Raising a lower bound with cutting planes, one fixed square at a time: one C=N bond and one N–H σ bond of the methaniminium ion with its N–H6 bond stretched to 2.20 Å

The methaniminium ion (CH₄N⁺, SMILES C=[NH2+]), with its N–H6 bond stretched from 1.02 to 2.20 Å. Bond lengths in Å: C–N 1.26; N–H5 1.02. We keep 6 electrons in 6 atom-centred combinations of RHF/6-31G* orbitals, and freeze the other 10. They are 1 = sp(C→N), 2 = sp(N→C), 3 = sp(N→H5), 4 = s(H5), 5 = p(C), 6 = p(N).

Let a_p and b_p remove an up and a down electron from orbital p, and E_pq = a_p†a_q + b_p†b_q. Then H = Σ h_pq E_pq + ½ Σ (pq|rs) (E_pq E_rs − δ_qr E_ps) is defined by these rounded integrals, with h_pq = h_qp and (pq|rs) = (qp|rs) = (rs|pq). Any others are set to zero. That can drop small repulsion integrals, apart from their mean field, which we add to h. With that and the rounding, this H is only a model of the active space. Energies are in millihartree.
h11 = −2963, h22 = −3919, h33 = −3707, h44 = −2443, h55 = −2555, h66 = −3472, h12 = −708, h13 = −52, h14 = −44, h23 = −125, h24 = −88, h34 = −353, h56 = −124
(11|11) = 818, (11|22) = 593, (11|33) = 429, (11|44) = 279, (11|55) = 625, (11|66) = 446, (22|22) = 1007, (22|33) = 740, (22|44) = 388, (22|55) = 433, (22|66) = 737, (33|33) = 894, (33|44) = 513, (33|55) = 337, (33|66) = 697, (44|44) = 794, (44|55) = 240, (44|66) = 403, (55|55) = 622, (55|66) = 360, (66|66) = 725
(12|12) = 19, (13|13) = 9, (15|15) = 76, (16|16) = 6, (23|23) = 67, (24|24) = 6, (26|26) = 89, (34|34) = 17, (36|36) = 64, (46|46) = 5, (56|56) = 7
(11|12) = 37, (11|13) = −29, (11|14) = −10, (11|24) = 17, (11|34) = −8, (22|12) = 22, (22|13) = 5, (22|14) = −10, (22|23) = −10, (22|24) = 33, (22|34) = −34, (22|56) = −4, (33|12) = −9, (33|13) = 31, (33|14) = −9, (33|23) = 19, (33|24) = 14, (33|34) = −14, (33|56) = −18, (44|13) = 19, (44|14) = −8, (44|23) = 18, (44|24) = −19, (44|34) = 28, (44|56) = −4, (55|12) = 9, (55|13) = −21, (55|14) = −6, (55|24) = 11, (55|56) = −7, (66|13) = 16, (66|14) = −7, (66|24) = 17, (66|34) = −23, (66|56) = −12
(12|13) = −5, (12|23) = 4, (12|56) = 7, (15|16) = 12, (15|25) = 4, (15|26) = 25, (15|35) = −5, (15|36) = 7, (16|26) = 7, (16|36) = 5, (23|24) = −9, (23|34) = 9, (25|26) = 6, (26|35) = −4, (26|36) = 34, (35|36) = −5

E₀ is the lowest energy of this finite-basis H for 6 electrons with total spin 0. ⟨H⟩ is linear in the moments γ_pq = ⟨E_pq⟩ and Γ(pq|rs) = ⟨E_pq E_rs⟩ − δ_qr γ_ps, the spin-free one- and two-electron reduced density matrices (RDMs). As H is real, we can take the state to be real, with γ_pq = γ_qp and Γ(pq|rs) = Γ(rs|pq) = Γ(qp|sr). Minimizing ⟨H⟩ over all values of the moments that meet a chosen set of necessary conditions is a semidefinite program, and gives a lower bound (the variational 2-RDM method, or bootstrap).

Our operators are the excitations E_pq, the triplet excitations M_pq = √6 b_p†a_q, the singlet pairs S_pq = b_q a_p + b_p a_q, the triplet pairs T_pq = √6 a_q a_p, the hole pairs S† and T†, and c_p = √2 a_p and c†. The square roots only clear fractions. Averaging a state over all directions of its spin leaves γ and Γ unchanged, so we always do so, for trial states too. Then γ and Γ determine the averages of our operators' products, through ⟨a_p†a_q⟩ = γ_pq/2, ⟨a_p†b_r†b_s a_q⟩ = [2Γ(pq|rs) + Γ(ps|rq)]/6 and ⟨a_p†a_r†a_s a_q⟩ = [Γ(pq|rs) − Γ(ps|rq)]/6, and the same with a and b exchanged.

The N-representability conditions that we impose are:
- Sum rules, two for the number of electrons and one for the total spin: Σ γ_pp = 6, Σ_r Γ(pq|rr) = 5γ_pq and Σ_r Γ(pr|rq) = −γ_pq.
- The square O†O has ⟨O†O⟩ ≥ 0 for every real combination O of the operators in a chosen basis, so that their moment matrix ⟨A†B⟩ is positive semidefinite. It has a block for each type of operator, and the constant 1 counts as type E. Complete blocks give the P (S, T), Q (S†, T†) and G (E, M) conditions.

For a cubic operator O, the three-body terms cancel in the anticommutator {O†, O} = O†O + OO†, which we take as its square. So ⟨{O†, O}⟩ ≥ 0 is one more condition on the same moments (Erdahl). Cubic operators in the basis get blocks of their own, with entries ⟨{A†, B}⟩. The blocks Ec and Ma hold the products E_pq c_r (spin 1/2) and M_pq a_r (spin 3/2), and if complete they give the T2 condition. Sc and Ta hold S_pq c_r (spin 1/2) and T_pq a_r (spin 3/2), and give T1. Not all are independent, as S_pq c_r + S_qr c_p + S_rp c_q = 0.

This H is small enough to diagonalize, so we do that first. To make a trial state, we take the main kets of the exact lowest state, and optimize and round their amplitudes. This trial state, which we don't normalize, gives an upper bound. In its kets, pq creates the singlet pair a_p†b_q† + a_q†b_p†, and pp creates a_p†b_p†.
ψ = 200|22 33 56⟩ + 193|12 33 56⟩ + 182|12 33 66⟩ + 175|22 34 56⟩ + 167|11 33 66⟩ + 161|12 34 66⟩ + 160|12 34 56⟩ + 158|22 33 66⟩ + 147|22 34 66⟩ + 137|11 33 56⟩ + 137|11 34 66⟩ + 118|22 33 55⟩ + 104|11 34 56⟩ + 96|22 44 56⟩ + 93|12 44 66⟩ + 93|22 44 66⟩ + 89|22 34 55⟩ + 88|12 33 55⟩ + 79|12 44 56⟩ + 74|11 44 66⟩ + 62|12 34 55⟩ + 52|11 33 55⟩ + 48|11 44 56⟩ + 44|22 44 55⟩ + 34|11 34 55⟩ + 28|12 44 55⟩ + 14|11 44 55⟩ + 14|15 26 33⟩ + 11|15 26 34⟩ − 10|11 22 33⟩ + 10|22 36 45⟩ − 9|11 22 34⟩ + 9|12 36 45⟩ − 7|14 22 66⟩ − 7|33 55 66⟩ + 6|11 36 45⟩ + 6|15 26 44⟩ − 5|11 22 44⟩ − 5|13 22 66⟩ + 5|14 23 56⟩ − 5|22 55 66⟩ − 5|34 55 66⟩ − 4|11 22 66⟩ − 4|11 23 56⟩ − 4|12 55 66⟩ − 4|13 44 66⟩ + 4|14 23 66⟩ − 4|23 44 56⟩ − 4|23 44 66⟩ − 4|33 44 56⟩ − 3|11 22 56⟩ − 3|11 23 55⟩ + 3|11 24 66⟩ − 3|12 33 44⟩ + 3|13 22 55⟩ − 3|13 44 56⟩ − 3|22 33 44⟩ − 3|33 44 66⟩ − 2|11 24 55⟩ − 2|11 24 56⟩ − 2|14 22 33⟩ + 2|14 23 55⟩ + 2|16 33 45⟩ + 2|26 33 45⟩
Its energy is U ≈ −14223.841, and its correlation energy, counted from the determinant of its most occupied natural orbitals, is 74. The orbitals hold 0.84, 1.16, 1.31, 0.69, 0.75 and 1.25 electrons. By the gap we mean U minus the lower bound, and by a gain or loss a rise or fall of the lower bound. We also use E₀ to judge our progress and decide when to stop.

We start with every linear and quadratic operator in the basis. The bound is then −14228.54.

Instead of enlarging the basis, we now add cutting planes: single conditions ⟨{O†, O}⟩ ≥ 0, in which O has up to 5 terms with fixed coefficients. The most violated cut on a few operators is the lowest eigenvector of their moment matrix at the minimizer. We also try 1 − θ times that matrix plus θ times the trial state's, which favours an O that nearly annihilates ψ. The eigenvectors are scaled and rounded to integers.

If the square averages to −v at the minimizer and to s in ψ, then moving the minimizer a fraction v/(v + s) of the way to ψ satisfies the cut. So its gain has the ceiling gap × v/(v + s). At each step we search the cubic operators for small sets that give a violated cut, and shortlist up to ten by cheap estimates that use ψ. We make their cuts for θ = 0, 0.5, 0.8 and 0.95, and discard any that the minimizer satisfies. We try the rest by solving again, and keep the best. Those that we show or work through are picked afterwards: the winner, and a random sample that favours cuts from the same set. Choices are made before rounding, and ties or very near ties are broken arbitrarily. Gains, losses and computed bounds follow from the rounded gaps, so a very small gain or loss shows as zero. Moments, matrix entries, weights and other diagnostics are each rounded from unrounded values, so they can disagree in the last digits, or show as zero when small. Numbers are computed in floating point unless they are called proved. Proved bounds are rounded outwards, and the windows between them come from the printed numbers, as do percentages. By the minimizer we mean the optimal moments, taken near their analytic centre if they aren't unique.

The dual solution is a certificate: it writes ⟨H⟩ as the bound plus nonnegative terms, such as weighted squares. A term's slack is its value in ψ, so the slacks add up to the gap and show where the bound, or ψ, falls short. In a tight certificate, an operator's square can therefore have a large weight only if the operator nearly annihilates ψ. A certificate's split into squares isn't unique, so squares that we quote in different places can come from different splits.

Step 1. The gap is 4.70. We try 23 cuts, and show 6.
Slack in each block or other part of the certificate, leaving out any that rounds to zero: E 2.98, M 0.81, S 0.21, S† 0.32, T 0.25, T† 0.13.
The minimizer has Γ(34|43) = 0.532 (0.525 in ψ; coefficient 17 in ⟨H⟩, counting every term with this moment) and Γ(35|53) = −0.463 (−0.472 in ψ; coefficient 0 in ⟨H⟩). For A = M53a4, B = M63a4, C = M33a5 and D = M44a5,
⟨{A†, A}⟩ = 3γ55 + Γ(33|44) − 2Γ(33|55) − Γ(34|43) − Γ(35|53) − 2Γ(44|55) − Γ(45|54) = −0.0015
⟨{A†, B}⟩ = 3γ56 − 2Γ(33|56) − Γ(35|63) − 2Γ(44|56) − Γ(45|64) = 0.0020, ⟨{B†, B}⟩ = 3γ66 + Γ(33|44) − 2Γ(33|66) − Γ(34|43) − Γ(36|63) − 2Γ(44|66) − Γ(46|64) = 0.000
⟨{A†, C}⟩ = −3Γ(35|45) = 0.0450, ⟨{B†, C}⟩ = −Γ(35|46) − 2Γ(36|45) = −0.033, ⟨{C†, C}⟩ = 3γ33 − 3Γ(33|33) − Γ(33|55) − 2Γ(35|53) = 1.517
⟨{A†, D}⟩ = 3Γ(35|45) = −0.0450, ⟨{B†, D}⟩ = 2Γ(35|46) + Γ(36|45) = 0.032, ⟨{C†, D}⟩ = −Γ(33|44) − 2Γ(34|43) = −1.599, ⟨{D†, D}⟩ = 3γ44 − 3Γ(44|44) − Γ(44|55) − 2Γ(45|54) = 1.679
In ψ, these entries are 0.0017; −0.0001, 0.002; 0.0080, −0.0195, 1.524; −0.0080, 0.0207, −1.579, 1.640.
θ | O | ⟨{O†, O}⟩ | in ψ | ceiling | gain
0 | 11A − 9B − 7C − 6D | −1.8 | 1.1 | 2.92 | 0.18
0.5 | 14A − 11B − 8C − 7D | −2.8 | 1.2 | 3.3 | 0.21
0.8 | 21A − 14B − 9C − 8D | −4.8 | 1.6 | 3.5 | 0.20
0.95 | 36A − 10C − 9D − 9B | −7.4 | 2.7 | 3.4 | 0.17
0.8 | 22 M33a4 − 6 M63a5 + 5 M64a6 | −3.7 | 1.2 | 3.5 | 0.18
0.5 | 7 M53a4 − 4 M34a6 − 3 M43a6 − 2 M33a6 + M33a5 | −0.78 | 0.18 | 3.8 | 0.10
We keep the square of 14 M53a4 − 11 M63a4 − 8 M33a5 − 7 M44a5. To see why M33a5 and M44a5 go together, note that (M33a5)†|12 34 66⟩ = −(M44a5)†|12 34 66⟩. So this ket of ψ is annihilated by the adjoint of M33a5 + M44a5. Its square averages to 0.006 in ψ, against 1.5 for M33a5 alone.

Step 2. The gap is 4.49. We try 24 cuts, and show 8.
Terms with most slack, taking at most one from each block: the square of E22 + 0.89 E66 + 0.63 E33 − 3.18 + … with weight 324 has 0.5; the square of M22 + 0.69 M66 + 0.61 M11 − 0.46 M65 + … with weight 74 has 0.45.
The minimizer has Γ(46|64) = −0.393 (−0.411 in ψ; coefficient 5 in ⟨H⟩) and Γ(34|43) = 0.532 (0.525 in ψ; coefficient 17 in ⟨H⟩). For A = M44a6 and B = M33a6,
⟨{A†, A}⟩ = 3γ44 − 3Γ(44|44) − Γ(44|66) − 2Γ(46|64) = 1.5046
⟨{A†, B}⟩ = −Γ(33|44) − 2Γ(34|43) = −1.59674, ⟨{B†, B}⟩ = 3γ33 − 3Γ(33|33) − Γ(33|66) − 2Γ(36|63) = 1.68747
In ψ, these entries are 1.5239; −1.57887, 1.6403.
θ | O | ⟨{O†, O}⟩ | in ψ | ceiling | gain
0 | 15A + 14B | −1.4 | 1.3 | 2.33 | 0.16
0.5 | 17A + 16B | −1.8 | 1.4 | 2.53 | 0.19
0.8 | 19A + 18B | −2.3 | 1.6 | 2.65 | 0.20
0.95 | 21A + 20B | −2.7 | 1.9 | 2.64 | 0.20
0 | 13 E63c4 − 8 E64c3 + 4 E54c4 + E62c4 | −2.2 | 1.2 | 2.91 | 0.18
0.5 | 17 M33a4 − 6 M63a5 + 5 M64a6 | −3.2 | 0.95 | 3.5 | 0.19
0.95 | 33 M44a6 + 29 M33a6 − 3 M43a5 | −10 | 3.1 | 3.4 | 0.32
0.5 | 13 S45c3 − 8 S35c4 + 2 S44c6 | −2.1 | 0.51 | 3.6 | 0.15
We keep the square of 33 M44a6 + 29 M33a6 − 3 M43a5. Note that M44a6|12 34 66⟩ = −M33a6|12 34 66⟩. So this ket of ψ is annihilated by M44a6 + M33a6. Its square averages to 0.006 in ψ, against 1.5 for M44a6 alone.

Step 3. The gap is 4.17. We try 29 cuts, and show 6.
The minimizer has Γ(36|45) = 0.017 (0.006 in ψ; coefficient 0 in ⟨H⟩) and Γ(34|43) = 0.530 (0.525 in ψ; coefficient 17 in ⟨H⟩). For A = M33a5, B = M63a4, C = M44a5 and D = M65a6,
⟨{A†, A}⟩ = 3γ33 − 3Γ(33|33) − Γ(33|55) − 2Γ(35|53) = 1.5280
⟨{A†, B}⟩ = −Γ(35|46) − 2Γ(36|45) = −0.0481, ⟨{B†, B}⟩ = 3γ66 + Γ(33|44) − 2Γ(33|66) − Γ(34|43) − Γ(36|63) − 2Γ(44|66) − Γ(46|64) = 0.0028
⟨{A†, C}⟩ = −Γ(33|44) − 2Γ(34|43) = −1.5925, ⟨{B†, C}⟩ = 2Γ(35|46) + Γ(36|45) = 0.0466, ⟨{C†, C}⟩ = 3γ44 − 3Γ(44|44) − Γ(44|55) − 2Γ(45|54) = 1.6562
⟨{A†, D}⟩ = Γ(33|66) + 2Γ(36|63) = −0.0656, ⟨{B†, D}⟩ = Γ(35|46) − Γ(36|45) = −0.0014, ⟨{C†, D}⟩ = Γ(44|66) + 2Γ(46|64) = 0.0652, ⟨{D†, D}⟩ = 3γ66 − Γ(55|66) − 2Γ(56|65) − 3Γ(66|66) = 0.006
In ψ, these entries are 1.5243; −0.0195, 0.0019; −1.57887, 0.02068, 1.63985; −0.0563, 0.0012, 0.05975, 0.009.
θ | O | ⟨{O†, O}⟩ | in ψ | ceiling | gain
0 | 9A + 9B + 8C + 7D | −1.3 | 1.2 | 2.17 | 0.14
0.5 | 12A + 11C + 10B + 4D | −1.6 | 1.3 | 2.30 | 0.19
0.8 | 18A + 17C + 11B − D | −2.0 | 1.7 | 2.25 | 0.14
0.8 | 22 M33a4 + 6 M35a6 − 6 M63a5 + 5 M64a6 | −2.7 | 1.4 | 2.75 | 0.13
0.8 | 17 M33a5 + 16 M44a5 + 11 M63a4 | −2.0 | 1.6 | 2.32 | 0.16
0 | 8 S55c6 + 5 S33c5 + 5 S35c4 − 4 S44c5 + 2 S46c3 | −1.2 | 0.49 | 3.0 | 0.04
We keep the square of 12 M33a5 + 11 M44a5 + 10 M63a4 + 4 M65a6.

Step 4. The gap is 3.98. We try 25 cuts, and show 6.
The minimizer has Γ(46|64) = −0.403 (−0.411 in ψ; coefficient 5 in ⟨H⟩) and Γ(56|65) = 0.611 (0.608 in ψ; coefficient 7 in ⟨H⟩). For A = T45a6 and B = T12a4,
⟨{A†, A}⟩ = 6 − 3γ44 − 3γ55 − 3γ66 + Γ(44|55) + Γ(44|66) − Γ(45|54) − Γ(46|64) + Γ(55|66) − Γ(56|65) = 0.0020
⟨{A†, B}⟩ = Γ(15|26) − Γ(16|25) = −0.00401, ⟨{B†, B}⟩ = 6 − 3γ11 − 3γ22 − 3γ44 + Γ(11|22) + Γ(11|44) − Γ(12|21) − Γ(14|41) + Γ(22|44) − Γ(24|42) = 0.0050
In ψ, these entries are 0.00396; −0.00335, 0.0038.
θ | O | ⟨{O†, O}⟩ | in ψ | ceiling | gain
0 | 3A + 2B | −0.010 | 0.011 | 1.90 | 0.02
0.5 | 4A + 3B | −0.019 | 0.017 | 2.10 | 0.03
0.8 | B + A | −0.0010 | 0.0011 | 1.90 | 0.02
0.8 | 28 M53a4 + 4 M55a6 − 3 M34a6 − 2 M43a6 − M34a5 | −2.7 | 1.3 | 2.69 | 0.07
0.95 | 26 S22c1 + 3 S33c1 − 3 S44c1 − 2 S34c1 | −1.1 | 3.0 | 1.07 | 0.01
0.95 | 29 S22c1 + 3 S33c1 − 3 S44c1 − 2 S34c1 + S66c1 | −2.2 | 2.6 | 1.82 | 0.02
We keep the square of 28 M53a4 + 4 M55a6 − 3 M34a6 − 2 M43a6 − M34a5.

Step 5. The gap is 3.91. We try 19 cuts, and show 7.
The minimizer has Γ(14|14) = −0.012 (−0.005 in ψ; coefficient 0 in ⟨H⟩) and Γ(11|11) = 0.303 (0.308 in ψ). For A = S11c2, B = S44c2, C = S24c3, D = S33c2 and F = S34c1,
⟨{A†, A}⟩ = 8 − 8γ11 − 4γ22 + 4Γ(11|11) + 4Γ(11|22) = 0.002
⟨{A†, B}⟩ = 4Γ(14|14) = −0.0481, ⟨{B†, B}⟩ = 8 − 4γ22 − 8γ44 + 4Γ(22|44) + 4Γ(44|44) = 1.7569
⟨{A†, C}⟩ = −2Γ(13|14) = 0.006, ⟨{B†, C}⟩ = 2γ34 + 2Γ(23|42) − 2Γ(34|44) = 0.2218, ⟨{C†, C}⟩ = 4 − 2γ22 − 2γ33 − 2γ44 + Γ(22|33) + 2Γ(22|44) + 2Γ(24|42) + Γ(33|44) = 0.5699
⟨{A†, D}⟩ = 4Γ(13|13) = −0.0306, ⟨{B†, D}⟩ = 4Γ(34|34) = 1.3792, ⟨{C†, D}⟩ = 2γ34 − 2Γ(22|34) − 2Γ(23|42) − 2Γ(33|34) = −0.5252, ⟨{D†, D}⟩ = 8 − 4γ22 − 8γ33 + 4Γ(22|33) + 4Γ(33|33) = 2
⟨{A†, F}⟩ = −2Γ(13|24) − 2Γ(14|23) = −0.051, ⟨{B†, F}⟩ = 2Γ(12|34) = 1.8827, ⟨{C†, F}⟩ = γ12 − Γ(12|44) + Γ(13|32) − Γ(14|42) = 0.0074, ⟨{D†, F}⟩ = 2Γ(12|43) = 1.7447, ⟨{F†, F}⟩ = 4 − 2γ11 − 2γ33 − 2γ44 + Γ(11|33) + Γ(11|44) + 2Γ(33|44) + 2Γ(34|43) = 2.1164
In ψ, these entries are 0.0045; −0.0189, 1.7640; 0.0017, 0.2121, 0.5556; −0.0186, 1.3893, −0.5183, 2.011; −0.025, 1.8725, 0.0053, 1.7399, 2.107.
θ | O | ⟨{O†, O}⟩ | in ψ | ceiling | gain
0 | 15A + 13B − 11C − 7D − 5F | −6.6 | 2.9 | 2.72 | 0.04
0.5 | 16A + 16B − 14C − 8D − 7F | −9.3 | 3.2 | 2.91 | 0.04
0.8 | 20B − 17C + 13A − 10D − 9F | −11 | 3.3 | 3.0 | 0.04
0.95 | 26B − 21C − 13F − 12D − 3A | −5.1 | 3.2 | 2.40 | 0.02
0.5 | 23 M53a4 − 17 M44a6 − 12 M33a6 + 9 M55a6 + 4 M43a5 | −3.8 | 2.2 | 2.48 | 0.06
0 | 6 S11c2 − 3 S33c2 + 3 S44c2 + 2 S34c2 | −0.56 | 0.40 | 2.28 | 0.02
0 | 15 S22c1 + 14 S33c1 − 8 S34c2 − 7 S44c1 − 7 S44c2 | −6.4 | 3.2 | 2.61 | 0.05
We keep the square of 23 M53a4 − 17 M44a6 − 12 M33a6 + 9 M55a6 + 4 M43a5.

Step 6. The gap is 3.85. We try 27 cuts, and show 8.
The minimizer has γ55 = 0.7486 (0.7455 in ψ) and Γ(35|53) = −0.4688 (−0.4716 in ψ; coefficient 0 in ⟨H⟩). For A = T34a5 and B = T14a6,
⟨{A†, A}⟩ = 6 − 3γ33 − 3γ44 − 3γ55 + Γ(33|44) + Γ(33|55) − Γ(34|43) − Γ(35|53) + Γ(44|55) − Γ(45|54) = −0.00025
⟨{A†, B}⟩ = Γ(13|65) − Γ(15|63) = −0.043, ⟨{B†, B}⟩ = 6 − 3γ11 − 3γ44 − 3γ66 + Γ(11|44) + Γ(11|66) − Γ(14|41) − Γ(16|61) + Γ(44|66) − Γ(46|64) = 1.43
In ψ, these entries are 0.00138; −0.016, 1.43.
θ | O | ⟨{O†, O}⟩ | in ψ | ceiling | gain
0 | 27A + B | −1.1 | 1.6 | 1.57 | 0.02
0.5 | 36A + B | −2.0 | 2.1 | 1.88 | 0.03
0.8 | 40A + B | −2.4 | 2.4 | 1.93 | 0.03
0.95 | A | −0.00025 | 0.0014 | 0.58 | 0.00
0.95 | 31 M13a4 + 3 M31a4 + 3 M41a3 + 2 M31a3 | −1.4 | 2.9 | 1.25 | 0.01
0.8 | 37 M33a4 − 9 M63a5 + 8 M64a6 − M42a3 | −6.2 | 3.0 | 2.59 | 0.07
0 | 15 S22c1 + 11 S33c1 + 9 S24c3 − 7 S44c1 − 6 S44c2 | −4.3 | 3.3 | 2.18 | 0.03
0.8 | 40 T34a5 + 3 T23a5 − 2 T24a6 − T14a5 | −3.1 | 1.9 | 2.39 | 0.05
We keep the square of 37 M33a4 − 9 M63a5 + 8 M64a6 − M42a3.

Step 7. The gap is 3.78. We try 29 cuts, and show 8.
The minimizer has γ55 = 0.7485 (0.7455 in ψ). For A = T34a5 and B = T14a6,
⟨{A†, A}⟩ = 6 − 3γ33 − 3γ44 − 3γ55 + Γ(33|44) + Γ(33|55) − Γ(34|43) − Γ(35|53) + Γ(44|55) − Γ(45|54) = −0.000738
⟨{A†, B}⟩ = Γ(13|65) − Γ(15|63) = −0.0426, ⟨{B†, B}⟩ = 6 − 3γ11 − 3γ44 − 3γ66 + Γ(11|44) + Γ(11|66) − Γ(14|41) − Γ(16|61) + Γ(44|66) − Γ(46|64) = 1.44
In ψ, these entries are 0.0014; −0.0156, 1.43.
θ | O | ⟨{O†, O}⟩ | in ψ | ceiling | gain
0 | 26A + B | −1.3 | 1.6 | 1.69 | 0.03
0.5 | 36A + B | −2.6 | 2.1 | 2.09 | 0.04
0.8 | 40A + B | −3.1 | 2.4 | 2.13 | 0.04
0.95 | A | −0.00074 | 0.0014 | 1.31 | 0.00
0.8 | 16 M43a5 + 13 M34a5 − 11 M44a5 − 7 M34a6 − 5 M43a6 | −3.6 | 1.8 | 2.52 | 0.08
0.95 | 22 S11c2 − 3 S33c2 + 3 S44c2 + 2 S34c2 | −2.0 | 2.2 | 1.80 | 0.02
0.95 | 40 T12a5 − 34 T34a5 − 4 T23a5 + 3 T13a6 + T14a5 | −4.9 | 2.1 | 2.65 | 0.03
0.5 | 28 T12a6 + 2 T14a6 − 2 T24a5 − T23a5 | −2.2 | 1.3 | 2.38 | 0.08
We keep the square of 16 M43a5 + 13 M34a5 − 11 M44a5 − 7 M34a6 − 5 M43a6. Note that (M43a5)†|12 44 66⟩ = −(M34a5)†|12 33 66⟩. These kets have amplitudes 93 and 182 in ψ, so they cancel in the adjoint of M43a5 + 0.51 M34a5. Its square averages to 0.59 in ψ, against 1.2 for M43a5 alone.

Step 8. The gap is 3.70. We try 13 cuts, and show 5.
The minimizer has Γ(23|32) = −0.769 (−0.765 in ψ; coefficient 67 in ⟨H⟩). For A = S23c4, B = S33c1 and C = S44c2,
⟨{A†, A}⟩ = 4 − 2γ22 − 2γ33 − 2γ44 + 2Γ(22|33) + Γ(22|44) + 2Γ(23|32) + Γ(33|44) = 0.4926
⟨{A†, B}⟩ = 2Γ(14|32) = −0.9167, ⟨{B†, B}⟩ = 8 − 4γ11 − 8γ33 + 4Γ(11|33) + 4Γ(33|33) = 1.760
⟨{A†, C}⟩ = 2γ34 − 2Γ(22|34) − 2Γ(23|42) − 2Γ(34|44) = 0.192, ⟨{B†, C}⟩ = 0, ⟨{C†, C}⟩ = 8 − 4γ22 − 8γ44 + 4Γ(22|44) + 4Γ(44|44) = 1.76
In ψ, these entries are 0.50202; −0.9166, 1.76414; 0.1927, 0, 1.764.
θ | O | ⟨{O†, O}⟩ | in ψ | ceiling | gain
0 | 17A + 9B − 2C | −1.6 | 1.5 | 1.91 | 0.07
0.8 | 13 S23c4 + 12 S33c1 + 9 S13c4 + 6 S22c1 − 5 S44c1 | −4.3 | 1.0 | 3.0 | 0.09
0.5 | 8 S22c1 + 4 S13c4 + 3 S33c1 − 3 S44c1 | −0.84 | 0.53 | 2.27 | 0.06
0 | 11 S23c4 + 6 S33c1 + 2 S13c4 | −0.70 | 0.63 | 1.95 | 0.07
0.5 | 16 S22c1 + 14 S33c1 − 8 S34c2 − 7 S44c1 − 7 S44c2 | −6.7 | 3.4 | 2.45 | 0.07
We keep the square of 13 S23c4 + 12 S33c1 + 9 S13c4 + 6 S22c1 − 5 S44c1. Note that S23c4|22 34 56⟩ = −0.5 S33c1|12 33 56⟩. These kets have amplitudes 175 and 193 in ψ, so they cancel in S23c4 + 0.45 S33c1. Its square averages to 0.034 in ψ, against 0.50 for S23c4 alone.

Step 9. The gap is 3.61. We try 26 cuts, and show 7.
The minimizer has Γ(12|21) = 0.536 (0.530 in ψ; coefficient 19 in ⟨H⟩) and γ55 = 0.749 (0.746 in ψ). For A = T12a3 and B = T35a6,
⟨{A†, A}⟩ = 6 − 3γ11 − 3γ22 − 3γ33 + Γ(11|22) + Γ(11|33) − Γ(12|21) − Γ(13|31) + Γ(22|33) − Γ(23|32) = 0.00222
⟨{A†, B}⟩ = Γ(15|26) − Γ(16|25) = −0.00431, ⟨{B†, B}⟩ = 6 − 3γ33 − 3γ55 − 3γ66 + Γ(33|55) + Γ(33|66) − Γ(35|53) − Γ(36|63) + Γ(55|66) − Γ(56|65) = 0.00534
In ψ, these entries are 0.00396; −0.00335, 0.0038.
θ | O | ⟨{O†, O}⟩ | in ψ | ceiling | gain
0 | 3A + 2B | −0.010 | 0.011 | 1.72 | 0.03
0.5 | 4A + 3B | −0.020 | 0.017 | 1.95 | 0.04
0.8 | A + B | −0.0011 | 0.0011 | 1.81 | 0.02
0.8 | 36 S55c2 − 30 S56c1 + 9 S23c1 − 8 S13c2 + 7 S66c1 | −9.4 | 6.2 | 2.18 | 0.03
0.8 | T12a4 + T45a6 | −0.0011 | 0.0011 | 1.81 | 0.02
0.8 | 40 T12a5 − 37 T34a5 − 5 T23a5 + 4 T13a6 + 2 T14a5 | −7.8 | 2.4 | 2.76 | 0.07
0 | 30 T12a5 − 22 T34a5 + 4 T13a6 − 3 T23a5 | −2.8 | 2.7 | 1.84 | 0.04
We keep the square of 40 T12a5 − 37 T34a5 − 5 T23a5 + 4 T13a6 + 2 T14a5.

Step 10. The gap is 3.54. We try 15 cuts, and show 8.
The minimizer has Γ(12|21) = 0.536 (0.530 in ψ; coefficient 19 in ⟨H⟩) and γ55 = 0.750 (0.746 in ψ). For A = T12a3, B = T12a4 and C = T45a6,
⟨{A†, A}⟩ = 6 − 3γ11 − 3γ22 − 3γ33 + Γ(11|22) + Γ(11|33) − Γ(12|21) − Γ(13|31) + Γ(22|33) − Γ(23|32) = 0.0021
⟨{A†, B}⟩ = −3γ34 + Γ(11|34) − Γ(13|41) + Γ(22|34) − Γ(23|42) = −0.00366, ⟨{B†, B}⟩ = 6 − 3γ11 − 3γ22 − 3γ44 + Γ(11|22) + Γ(11|44) − Γ(12|21) − Γ(14|41) + Γ(22|44) − Γ(24|42) = 0.0044
⟨{A†, C}⟩ = 0, ⟨{B†, C}⟩ = Γ(15|26) − Γ(16|25) = −0.0041, ⟨{C†, C}⟩ = 6 − 3γ44 − 3γ55 − 3γ66 + Γ(44|55) + Γ(44|66) − Γ(45|54) − Γ(46|64) + Γ(55|66) − Γ(56|65) = 0.0021
In ψ, these entries are 0.00396; 0.0006, 0.0038; 0, −0.00335, 0.00396.
θ | O | ⟨{O†, O}⟩ | in ψ | ceiling | gain
0 | A + B + C | −0.0069 | 0.0062 | 1.86 | 0.02
0.5 | 2B + 2C + A | −0.019 | 0.011 | 2.24 | 0.03
0.8 | B + C | −0.0017 | 0.0011 | 2.15 | 0.05
0 | 18 S55c2 − 15 S56c1 + 12 S23c1 − 11 S13c2 + 4 S66c1 | −4.5 | 3.6 | 1.97 | 0.02
0 | 27 S33c1 − 19 S34c2 − 11 S44c2 − 9 S44c1 | −5.1 | 7.5 | 1.43 | 0.02
0.8 | 14 S55c2 − 11 S56c1 + 3 S66c1 − S66c2 | −1.0 | 0.78 | 1.99 | 0.04
0 | 3 T12a3 + 2 T35a6 | −0.013 | 0.011 | 1.92 | 0.04
0 | 3 T45a6 + 2 T12a4 | −0.013 | 0.011 | 1.92 | 0.04
We keep the square of T12a4 + T45a6.

Step 11. The gap is 3.49. We try 21 cuts, and show 7.
Slack by part: E 2.07, M 0.24, S 0.13, S† 0.23, T 0.07, T† 0.10, cuts 0.65.
The minimizer has γ55 = 0.750 (0.746 in ψ) and Γ(12|65) = 0.983 (0.979 in ψ; coefficient 14 in ⟨H⟩). For A = S55c2, B = S56c1, C = S66c1 and D = S66c2,
⟨{A†, A}⟩ = 8 − 4γ22 − 8γ55 + 4Γ(22|55) + 4Γ(55|55) = 1.6195
⟨{A†, B}⟩ = 2Γ(12|65) = 1.9658, ⟨{B†, B}⟩ = 4 − 2γ11 − 2γ55 − 2γ66 + Γ(11|55) + Γ(11|66) + 2Γ(55|66) + 2Γ(56|65) = 2.4615
⟨{A†, C}⟩ = 0, ⟨{B†, C}⟩ = −4γ56 + 2Γ(11|56) + 4Γ(56|66) = 0.3637, ⟨{C†, C}⟩ = 8 − 4γ11 − 8γ66 + 4Γ(11|66) + 4Γ(66|66) = 1.618
⟨{A†, D}⟩ = 4Γ(56|56) = 1.1058, ⟨{B†, D}⟩ = 2Γ(12|56) = 1.5536, ⟨{C†, D}⟩ = −4γ12 + 4Γ(12|66) = 1.018, ⟨{D†, D}⟩ = 8 − 4γ22 − 8γ66 + 4Γ(22|66) + 4Γ(66|66) = 1.44
In ψ, these entries are 1.6279; 1.9572, 2.44064; 0, 0.3654, 1.628; 1.1102, 1.5664, 1.029, 1.47.
θ | O | ⟨{O†, O}⟩ | in ψ | ceiling | gain
0 | 11A − 8B + 3C − 2D | −0.78 | 0.63 | 1.93 | 0.05
0.5 | 8A − 6B + 2C − D | −0.39 | 0.29 | 2.00 | 0.05
0.8 | 14A − 11B + 3C − D | −1.1 | 0.78 | 2.04 | 0.05
0.95 | 25A − 20B + 5C − D | −3.2 | 2.4 | 1.99 | 0.04
0.8 | 8 M51a6 + 6 M62a6 + 5 M35a6 + 2 M62a5 + M61a5 | −0.54 | 0.54 | 1.75 | 0.02
0.5 | 22 S55c2 − 18 S56c1 + 10 S23c1 − 9 S13c2 + 4 S66c1 | −5.1 | 3.3 | 2.12 | 0.02
0 | 2 T12a3 − 2 T25a6 − 2 T45a6 + T35a6 | −0.042 | 0.034 | 1.93 | 0.03
We keep the square of 8 S55c2 − 6 S56c1 + 2 S66c1 − S66c2. Note that (S55c2)†|12 34 66⟩ = (S56c1)†|22 34 56⟩. These kets have amplitudes 161 and 175 in ψ, so they cancel in the adjoint of S55c2 − 0.92 S56c1. Its square averages to 0.092 in ψ, against 1.6 for S55c2 alone.

Steps 12 to 15, showing only what we keep:
step | gap | θ | O | ⟨{O†, O}⟩ | in ψ | ceiling | gain
12 | 3.44 | 0.95 | 25 M63a4 + 3 M34a6 + 3 M43a6 + 2 M33a6 | −1.7 | 1.1 | 2.09 | 0.03
13 | 3.41 | 0 | 17 S45c3 − 13 S55c6 − 10 S35c4 + 3 S44c6 − S13c5 | −1.1 | 1.8 | 1.29 | 0.03
14 | 3.38 | 0.5 | 26 T34a5 + 23 T12a5 + T23a6 | −2.5 | 2.4 | 1.72 | 0.06
15 | 3.32 | 0.5 | 19 S33c1 + 13 S11c2 − 12 S34c2 − 8 S44c1 − 8 S44c2 | −3.7 | 3.6 | 1.68 | 0.03

With 15 cuts, the bound is −14227.13 and the gap is 3.29. We stop here to keep the program small. These are the cuts' weights in the final certificate, and what each is now worth:
step | gain when added | weight now | loss if removed now
1 | 0.21 | 0 | 0.00
2 | 0.32 | 0.0060 | 0.01
3 | 0.19 | 0 | 0.00
4 | 0.07 | 0.054 | 0.10
5 | 0.06 | 0 | 0.00
6 | 0.07 | 0.038 | 0.14
7 | 0.08 | 0.057 | 0.12
8 | 0.09 | 0.041 | 0.11
9 | 0.07 | 0.032 | 0.21
10 | 0.05 | 53 | 0.07
11 | 0.05 | 0.25 | 0.06
12 | 0.03 | 0.024 | 0.02
13 | 0.03 | 0.074 | 0.06
14 | 0.06 | 0.044 | 0.06
15 | 0.03 | 0.016 | 0.03
Putting the cuts' terms into the basis instead (41 more operators), so that the solver can choose the coefficients, leaves a gap of 3.02.

For comparison, we can always take the most violated cut that we find, with θ = 0. To offset the factors √6, we divide the violations in blocks Ma and Ta by 1.5 before comparing them. That gives these cuts and gaps: 10 S55c6 + 6 S33c5 + 5 S35c4 + 4 S36c4 − 4 S44c5 → 4.59; 11 S22c1 + 11 S33c1 + 9 S13c4 − 5 S34c2 − 5 S44c1 → 4.50; 12 S36c4 − 7 S46c3 − 7 S66c5 + 2 S33c5 + S16c3 → 4.09; 11 S66c5 + 5 S33c5 − 5 S34c5 − 5 S44c5 + 2 S44c6 → 4.05; 12 S35c4 − 8 S45c3 + 7 S33c5 − 6 S44c5 − 2 S33c6 → 4.03; 14 E41c2 − 14 E42c1 + 10 E32c1 − 9 E31c2 → 3.94; 15 S23c4 − 6 S24c3 + 5 S33c1 + 2 S13c4 → 3.86; 11 S24c3 + 9 S33c1 − 4 S44c1 − 4 S44c2 → 3.82; 6 S55c2 − 5 S56c1 − 4 S14c2 + 4 S24c1 + S66c1 → 3.80; 27 S55c2 − 20 S56c1 + 7 S66c1 − 4 S66c2 + S33c1 → 3.77. After as many cuts, the search above had 3.49.

Completing every cubic block would leave a gap of 0.476.

The sum-of-squares certificate for the conditions that we chose, rounded to rational numbers and verified in exact arithmetic, proves E₀ ≥ −14227.14.

With the trial state, we have proved −14227.14 ≤ E₀ ≤ −14223.84, a window of 3.30, or 4.5% of ψ's correlation energy. Our earlier diagonalization gave E₀ ≈ −14224.19, so the lower bound is off by 2.95 and the upper by 0.35.